Four bosons in a double well, in one dimension

Four bosons (ħ = m = 1) move in the continuum on the whole line, in the potential v(x) = −6 exp(−(x + 1)²) − 5 exp(−(x − 1)²). They have the Rydberg-dressed repulsion w(r) = 1/[1 + r⁶]. E is the lowest level, and E′ the second level.

Bounds, including those on v and orbital energies, are rounded outwards (lower ones down, upper ones up). Gaps come from the printed numbers.

Cutting the line at ±6 with Neumann conditions can only lower E, and v ≥ −0.001 outside. With one, two, three or four particles out there, their repulsion dropped and the rest bounded as below, the energy is at least −12.643 − 0.001 = −12.644, −8.960 − 2 × 0.001 = −8.962, −4.805 − 3 × 0.001 = −4.808 or −4 × 0.001 = −0.004. So a lower bound for |x| < 6 holds on the whole line, up to −12.644.

Inside the cuts, orbitals 1 to 4 have energies of at least −4.805, −3.888, −2.360, −1.070. Dropping w gives E ≥ −4 × 4.805 = −19.220.

A preliminary trial state gives E ≤ −15.82. Bazley's inequality w ≥ P[P(w + c)⁻¹P]⁻¹P − c holds for any projection P and shift c > 0. If P keeps the orbital products with energy under the cutoff −15.82 + 6c, all others stay at or above −15.82, and a finite matrix gives the bound. Projected singly, the pairs in the orbitals (1,1,1,1), even or odd under exchange, would trade means for harmonic means:
pair | number | ⟨w⟩ | 1/⟨1/(w + 0.2)⟩ − 0.2
(1,1) even | 6 | 0.750 | 0.495
First order is about −19.220 + 6 × 0.750 ≈ −14.720. The cutoff −14.62 keeps nine states and gives −16.150. The best trial state's main configurations in the first eight orbitals have these uncertified weights.
orbitals | energy | in that matrix's lowest state | in the best trial state
(1,1,1,2) | −3 × 4.805 − 3.888 = −18.303 | 0.4924 | 0.4874
(1,1,1,1) | −4 × 4.805 = −19.220 | 0.4305 | 0.4061
(1,1,1,3) | −3 × 4.805 − 2.360 = −16.775 | 0.0492 | 0.0646
(1,2,2,2) | −4.805 − 3 × 3.888 = −16.469 | 0.0161 | 0.0210
(1,1,2,3) | −2 × 4.805 − 3.888 − 2.360 = −15.858 | 0.0091 | 0.0163
(2,2,2,2) | −4 × 3.888 = −15.552 | 0.0005 | 0.0009
(1,1,2,4) | −2 × 4.805 − 3.888 − 1.070 = −14.568 | left out | 0.0006
all others | – | 0.0022 | 0.0031

Rayleigh–Ritz with walls at ±6 gives upper bounds, and gaps are relative to w's effect, 3.40.
c | cutoff | Neumann states | lower | upper | gap | time
0.2 | −14.62 | 9 | −16.15 | −15.80 | 10% | 90 ms
0.5 | −12.82 | 25 | −15.887 | −15.814 | 2.1% | 70 ms
1 | −9.82 | 78 | −15.842 | −15.821 | 0.62% | 0.12 s
2 | −3.82 | 477 | −15.8309 | −15.8222 | 0.26% | 0.33 s
So −15.8309 ≤ E ≤ −15.8222. Removing particles in turn leaves three particles in [−12.6409, −12.6391], costing 3.1813 to 3.1918, then two particles in [−8.95932, −8.95929], costing 3.67978 to 3.68161, then one particle in [−4.80479, −4.80478], costing 4.15450 to 4.15454.

The same method encloses the other states.
state | bound without w (inside the cuts) | main orbitals and weight | lower | upper | minus E
second level | −18.303 | (1,1,2,2), 56% | −14.8499 | −14.8419 | [0.9723, 0.9890]
third level | −17.386 | (1,1,1,1), 31% | −13.9510 | −13.9417 | [1.8712, 1.8892]

Other repulsions give:
w | E | E′ − E
0.1/[1 + r⁶] | [−18.77979, −18.77964] | [0.84414, 0.84442]
0.25/[1 + r⁶] | [−18.16786, −18.16706] | [0.79134, 0.79288]
0.5/[1 + r⁶] | [−17.2809, −17.2780] | [0.8447, 0.8504]
1.5/[1 + r⁶] | [−14.592, −14.576] | [1.020, 1.058]